Bounds on the strength of the ¹A′ → ¹A″ line of HNF⁺

HNF⁺ lies in the yz plane, with z pointing from N to F and H on the +y side. It has N–H = 1.07 Å, N–F = 1.23 Å and ∠HNF = 106°. Ĥ is the Coulomb Hamiltonian of 12 electrons (4 more are frozen) in 9 orbitals: 3a′² 4a′² 5a′² 6a′² 1a″² 7a′² of Hartree–Fock (RHF) in cc-pVDZ, and the 3 virtual combinations closest to the STO-3G space. Its rounded integrals define a finite-basis problem, not the continuum one. Energies are in mEh, with totals counted from E(RHF) = −153.940 Eh. The Fock levels are 3a′ −2163 (74% on F), 4a′ −1497 (51% on N), 5a′ −1222 (59% on F), 6a′ −1142 (59% on F), 1a″ −1117 (84% on F), 7a′ −915 (63% on N), 2a″ −314 (84% on N), 8a′ 104 (65% on H) and 9a′ 139 (59% on N). Percentages are uncertified weights of orbitals on atoms and, below, of vectors in excitations i → a of the RHF determinant (only the largest are listed). The active orbitals are then relaxed to minimize the mean energy of the two states below (CASSCF), and keep their names.

ψ₀ is the lowest of 1316 ¹A′ states and ψ₁ the lowest of 1204 ¹A″ states (in Cs), ω above it. Bound T = |⟨ψ₁|Σx|ψ₀⟩|, with the sum over electrons, in bohr, and this component's oscillator strength f = ⅔ωT² (ω in Eh), given sharp floors under the next level of each symmetry. The trial pairs φ₀, φ₁ start from the determinant with RHF's occupations and its best combination of single excitations (rank 0/1), and are improved by the Ritz method in their Krylov spaces. Bounds are rounded outwards. Widths are taken from the printed bounds; other table entries, intermediate steps and diagnostics use unrounded values.

As an exception, the bounds on f come from the printed ones on T and ω. The sines s₀ and s₁ and the margin e are rounded up, and the percentage after “at least” down.

ψ₁ is 92% 7a′ → 2a″. The second levels, rounded down and proved by untimed Cholesky factorizations, are β = 92 for ¹A′ (90% 7a′² → 2a″²) and 163 for ¹A″ (62% 6a′ → 2a″). Filling the highest eigenvalues of x in these orbitals, 0.73, 0.56, 0, 0, 0 and 0, with 12 electrons gives ‖Σx‖ ≤ 2.6.

A trial state with mean energy E and spread σ is within an angle tan θ ≤ σ/(β − E) of its target; call the resulting sines s₀ and s₁. Let t = |⟨φ₁|Σx|φ₀⟩|, and let Δ_j = √(‖Σx φ_j‖² − t²) be the size of whatever else the operator makes of φ_j. Splitting each ψ along and across its φ, Cauchy–Schwarz puts T within e = s₁Δ₀ + s₀Δ₁ + s₀s₁‖Σx‖ of t cos θ₀ cos θ₁.

At Krylov 12, tan θ₀ ≤ 11.17/(92 + 118.17) and tan θ₁ ≤ 16.43/(163 + 34.47), so s₀ = 0.0531 and s₁ = 0.0830. There t = 0.1778, Δ₀ = 0.839 (82% 4a′ → 2a″ and 8.3% 6a′ → 2a″) and Δ₁ = 0.704 (64% 4a′ 7a′ → 2a″² and 14% 7a′² → 2a″²). So e = 0.0830×0.839 + 0.0531×0.704 + 0.0531×0.0830×2.6 ≈ 0.119, and T lies between 0.9952×0.1778 − e and 0.1778 + e, in [0.05, 0.30]. Temple's corrections σ²/(β − E) are 0.593 and 1.37, which put ω in [82.3, 84.3] about E₁ − E₀ = 83.69.
trial pair | dimensions | ms | t | Δ₀ | Δ₁ | s₀ | s₁ | T | ω | f
rank 0/1 | 1/7 | 0.5 | 0.2476 | 0.910 | 0.724 | 0.985 | 0.986 | [0, 4.4] | [−2645, 2818] | ≤ 37
Krylov 2 | 2/2 | 7 | 0.2342 | 0.870 | 0.716 | 0.755 | 0.762 | [0, 3.0] | [−156, 325] | ≤ 2.0
Krylov 4 | 4/4 | 15 | 0.2145 | 0.838 | 0.709 | 0.440 | 0.420 | [0, 1.4] | [42, 132] | [0, 0.18]
Krylov 6 | 6/6 | 22 | 0.1966 | 0.829 | 0.706 | 0.318 | 0.316 | [0, 0.95] | [62, 108] | [0, 0.065]
Krylov 8 | 8/8 | 30 | 0.1842 | 0.831 | 0.705 | 0.212 | 0.218 | [0, 0.64] | [74, 94] | [0, 0.026]
Krylov 12 | 12/12 | 46 | 0.1778 | 0.839 | 0.704 | 0.0531 | 0.0830 | [0.05, 0.30] | [82.3, 84.3] | [0.0001, 0.0051]
Krylov 16 | 16/16 | 64 | 0.1748 | 0.840 | 0.704 | 0.0208 | 0.0375 | [0.126, 0.223] | [83.28, 83.66] | [0.0008, 0.0028]
Krylov 24 | 24/24 | 100 | 0.1708 | 0.840 | 0.706 | 0.00236 | 0.00173 | [0.1676, 0.1740] | [83.547, 83.550] | [0.00156, 0.00169]

At Krylov 24, 53% of e comes from the lower state's angle alone; the upper state is 198 below its β, and the lower one 210. T's interval, of first order in the errors, is 3.7% of its middle wide, while ω's, of second order, is 0.0036%. This space has no diffuse or outer correlating orbitals, so the real line can lie far from the model's. The starting pair gives f = 0.00305, at least 80% too high.

Varying N–F, with new orbitals, Krylov 24 gives (omitting any geometry where the exact T or ω is too small, or ψ₁ is far from the starting φ₁):
N–F | upper state | s₀ | s₁ | T | ω
1.10 Å | 94% 7a′ → 2a″ | 0.00112 | 0.000526 | [0.1741, 0.1767] | [90.092, 90.094]
1.23 Å | 92% 7a′ → 2a″ | 0.00236 | 0.00173 | [0.1676, 0.1740] | [83.547, 83.550]
1.40 Å | 86% 7a′ → 2a″ | 0.00189 | 0.0117 | [0.135, 0.159] | [74.742, 74.760]

So T falls at each step from 1.10 Å to 1.40 Å. The energy ω falls at each step from 1.10 Å to 1.40 Å.